Building Bazley's bound for ¹Σ⁺, ³Σ⁺ and ³Π in BeHeH⁵⁺ (line with spacings R and 3R/2, R = 1 bohr)

Two electrons move in the continuum around fixed nuclei: Be, He and H lie on a line in that order, with spacings R and 3R/2, where R = 1. In atomic units Ĥ = h₁ + h₂ + 1/r₁₂, with h = −∇²/2 − 4/r_Be − 2/r_He − 1/r_H. Energies omit the nuclear repulsion, 8/1 + 2/1.5 + 4/2.5 ≈ 10.933. The point group is C∞v, of whose rotations about the z axis only multiples of 45° are used to sort the states. In each of the sectors ¹Σ⁺ (totally symmetric), ³Σ⁺ and ³Π (transforming like x), the levels are E₀ ≤ E₁ ≤ …, with each multiplet counted once. Which configurations carry the lower bound on E₀?

Bounds are rounded outwards (lower ones down, upper ones up). Gaps and percentages come from the printed numbers.

The states of h below −1.09 are counted by the eigenvalues above 1 of its Birman–Schwinger kernel. Expanding that in 1950 Sturmians, with a bound on the rest, shows that eigenvalue number 32 is at most 0.978, so there are only 31: 11×σ + 6×π + 3×δ + φ. Gaussian orbitals |i⟩ approximate those, and 3×σ + 2×π more, marked °, allow for correlation. Bounds on their residuals prove h ≥ Σ eᵢ|i⟩⟨i| − 1.09(1 − P), where P projects on all 38. These are the main ones used below, with their radius about the centre of charge, their mean inverse distance from each kind of centre (which shows where they sit) and their e:

orbital | √⟨r²⟩ | ⟨1/r_Be⟩ | ⟨1/r_He⟩ | ⟨1/r_H⟩ | e
1σ | 0.741 | 3.94 | 1.07 | 0.41 | −10.465
2σ | 0.770 | 1.23 | 2.33 | 0.63 | −6.012
1π | 1.19 | 1.11 | 0.92 | 0.44 | −4.030
3σ | 1.66 | 1.01 | 0.69 | 0.46 | −3.518
4σ | 1.7 | 0.75 | 0.80 | 1.12 | −3.222
2π | 1.8 | 0.69 | 0.73 | 0.55 | −2.570
3π | 2.5 | 0.56 | 0.52 | 0.33 | −2.051
6σ | 2.4 | 0.60 | 0.63 | 0.80 | −1.917
7σ | 3.0 | 0.53 | 0.41 | 0.32 | −1.813
6π | 4.3 | 0.34 | 0.32 | 0.24 | −1.237
11σ | 4.9 | 0.32 | 0.27 | 0.23 | −1.116
7π° | 1.7 | 1.55 | 1.07 | 0.45 | −0.606
13σ° | 1.8 | 1.80 | 1.41 | 0.51 | −0.262
8π° | 2.1 | 1.28 | 1.05 | 0.41 | −0.176
14σ° | 1.9 | 3.08 | 1.24 | 0.42 | 0.345

Without repulsion a configuration has its bare energy, the sum of its e. A state with an electron outside P is only known to lie above −10.465 − 1.09 = −11.555, a ceiling on every bound from these orbitals. Bazley's projection restores part of the repulsion: by Cauchy–Schwarz, 1/r₁₂ is at least the operator that is (Q r₁₂ Q)⁻¹ on a set Q of configurations and 0 elsewhere, so that replacement lowers every level. A bound is set either by an eigenvalue of the matrix inside Q or by something left outside. Q starts from the lowest configuration. Each later step adds the lowest one outside if that holds the bound down, and otherwise the one that gains most at that step. The first few give a certificate: with their bare energies D on a diagonal and a rounded matrix M ≥ Q r₁₂ Q, completing squares in D + M⁻¹ − x leaves as many negative ones as there are eigenvalues below x. That is done with the exact M⁻¹ and shown rounded, without terms under 0.0005, and rounding M and x can leave it a little below the table's row for the same configurations. The conclusions use each table's last row, and not these short certificates.

¹Σ⁺ has 14·15/2 (σ⊗σ) + 8·9/2 (π⊗π) + 3·4/2 (δ⊗δ) + 1·2/2 (φ⊗φ) = 148 configurations. From above, 256 correlated Gaussians give −18.6282, which leaves 2.3018 to recover from bare (1σ)².

added to Q | its bare energy | bound set by | E₀ ≥ | recovered
(1σ)² | −10.465 − 10.465 = −20.930 | Q's matrix | −19.140 | 77.8%
1σ 2σ | −10.465 − 6.012 = −16.477 | Q's matrix | −19.102 | 79.4%
1σ 3σ | −10.465 − 3.518 = −13.983 | Q's matrix | −19.079 | 80.4%
1σ 14σ° | −10.465 + 0.345 = −10.120 | Q's matrix | −19.051 | 81.6%
1σ 4σ | −10.465 − 3.222 = −13.687 | Q's matrix | −19.027 | 82.7%
1σ 7σ | −10.465 − 1.813 = −12.278 | Q's matrix | −19.008 | 83.5%
1σ 11σ | −10.465 − 1.116 = −11.581 | Q's matrix | −18.987 | 84.4%
all 148 |  | Q's matrix | −18.838 | 90.9%

For the first three, with x = −19.081:

rows of M | rows of M⁻¹, to four decimals | diagonal of D + M⁻¹ − x
0.559  −0.130  0.120 | 1.8659  0.2080  −0.1331 | 0.0169
−0.130  1.062  −0.163 | 0.2080  0.9816  0.0946 | 3.5856
0.120  −0.163  1.427 | −0.1331  0.0946  0.7228 | 5.8208

The quadratic form is about 5.821(v₃ − 0.023v₁ + 0.016v₂)² + 3.584(v₂ + 0.059v₁)² + 0.0015v₁². Outside Q nothing is below 1σ 4σ at −13.687, so E₀ ≥ −19.081, against the table's −19.079.

³Σ⁺ has 14·13/2 (σ⊗σ) + 8·7/2 (π⊗π) + 3·2/2 (δ⊗δ) = 122 configurations. From above, 256 correlated Gaussians give −15.5039, which leaves 0.9731 to recover from bare 1σ 2σ.

added to Q | its bare energy | bound set by | E₀ ≥ | recovered
1σ 2σ | −10.465 − 6.012 = −16.477 | Q's matrix | −15.617 | 88.4%
1σ 4σ | −10.465 − 3.222 = −13.687 | Q's matrix | −15.604 | 89.7%
2σ 3σ | −6.012 − 3.518 = −9.530 | Q's matrix | −15.596 | 90.5%
1σ 6σ | −10.465 − 1.917 = −12.382 | Q's matrix | −15.589 | 91.3%
1σ 3σ | −10.465 − 3.518 = −13.983 | Q's matrix | −15.584 | 91.8%
2σ 13σ° | −6.012 − 0.262 = −6.274 | Q's matrix | −15.578 | 92.4%
1σ 13σ° | −10.465 − 0.262 = −10.727 | Q's matrix | −15.574 | 92.8%
all 122 |  | Q's matrix | −15.534 | 96.9%

For the first three, with x = −15.597:

rows of M | rows of M⁻¹, to four decimals | diagonal of D + M⁻¹ − x
1.163  −0.212  −0.148 | 0.8849  0.0904  0.0676 | 0.0049
−0.212  2.014  0.082 | 0.0904  0.5067  −0.0154 | 2.4167
−0.148  0.082  1.827 | 0.0676  −0.0154  0.5535 | 6.6205

The quadratic form is about 6.621(v₃ + 0.010v₁ − 0.002v₂)² + 2.417(v₂ + 0.037v₁)² + 0.0008v₁². Outside Q nothing is below 1σ 3σ at −13.983, so E₀ ≥ −15.597, against the table's −15.596.

³Π has 14·8 (σ⊗π) + 8·3 (π⊗δ) + 3·1 (δ⊗φ) = 139 configurations. From above, 256 correlated Gaussians give −13.5466, which leaves 0.9484 to recover from bare 1σ 1π.

added to Q | its bare energy | bound set by | E₀ ≥ | recovered
1σ 1π | −10.465 − 4.030 = −14.495 | Q's matrix | −13.660 | 88.0%
1σ 3π | −10.465 − 2.051 = −12.516 | Q's matrix | −13.643 | 89.8%
1σ 8π° | −10.465 − 0.176 = −10.641 | Q's matrix | −13.635 | 90.7%
1σ 6π | −10.465 − 1.237 = −11.702 | Q's matrix | −13.625 | 91.7%
1σ 2π | −10.465 − 2.570 = −13.035 | Q's matrix | −13.619 | 92.4%
1π 3σ | −4.030 − 3.518 = −7.548 | Q's matrix | −13.613 | 93.0%
1σ 7π° | −10.465 − 0.606 = −11.071 | Q's matrix | −13.610 | 93.3%
all 139 |  | Q's matrix | −13.574 | 97.1%

For the first three, with x = −13.636:

rows of M | rows of M⁻¹, to four decimals | diagonal of D + M⁻¹ − x
1.198  −0.280  −0.115 | 0.8702  0.1160  0.0868 | 0.0112
−0.280  2.343  −0.324 | 0.1160  0.4547  0.1013 | 1.5747
−0.115  −0.324  1.586 | 0.0868  0.1013  0.6575 | 3.6525

The quadratic form is about 3.653(v₃ + 0.024v₁ + 0.028v₂)² + 1.572(v₂ + 0.072v₁)² + 0.0009v₁². Outside Q nothing is below 1σ 2π at −13.035, so E₀ ≥ −13.636, against the table's −13.635.

Taking out of the full Q every configuration with an orbital of one symmetry lowers the bounds by:

orbitals | ¹Σ⁺ | ³Σ⁺ | ³Π
σ | 2.092 (to bare (1σ)²) | 0.943 (to bare 1σ 2σ) | 0.921 (to bare 1σ 1π)
π | 0.050 | 0.006 | 0.921 (to bare 1σ 1π)
δ | under 0.001 | under 0.001 | 0.004
φ | under 0.001 | unused | under 0.001

The full bounds took 42 s. In the vector that attains each (uncertified), the slack comes from the projected repulsion and from replacing h by e. Those two parts reach from the unrounded bound up to that vector's own true energy, and so need not add up to the gap to the Gaussians' upper bound. That gap is also given relative to the ionization energy (the ion's ground energy, from a separate trial function, less this level's upper bound: −10.457 + 18.628 = 8.171 for ¹Σ⁺, −10.457 + 15.503 = 5.046 for ³Σ⁺, −10.457 + 13.546 = 3.089 for ³Π).

sector | leading weights | true − projected repulsion | ⟨h₁ + h₂⟩ − bare | gap
¹Σ⁺ | (1σ)² 0.986, 1σ 2σ 0.0075, 1σ 3σ 0.0021 | 2.2099 − 2.0014 = 0.2085 | 0.0235 | 0.2098 (2.6%)
³Σ⁺ | 1σ 2σ 0.993, 1σ 4σ 0.0027, 1σ 3σ 0.0015 | 0.9347 − 0.9215 = 0.0132 | 0.0180 | 0.0301 (0.60%)
³Π | 1σ 1π 0.977, 1σ 2π 0.010, 1σ 3π 0.0087 | 0.8923 − 0.8741 = 0.0182 | 0.0143 | 0.0274 (0.89%)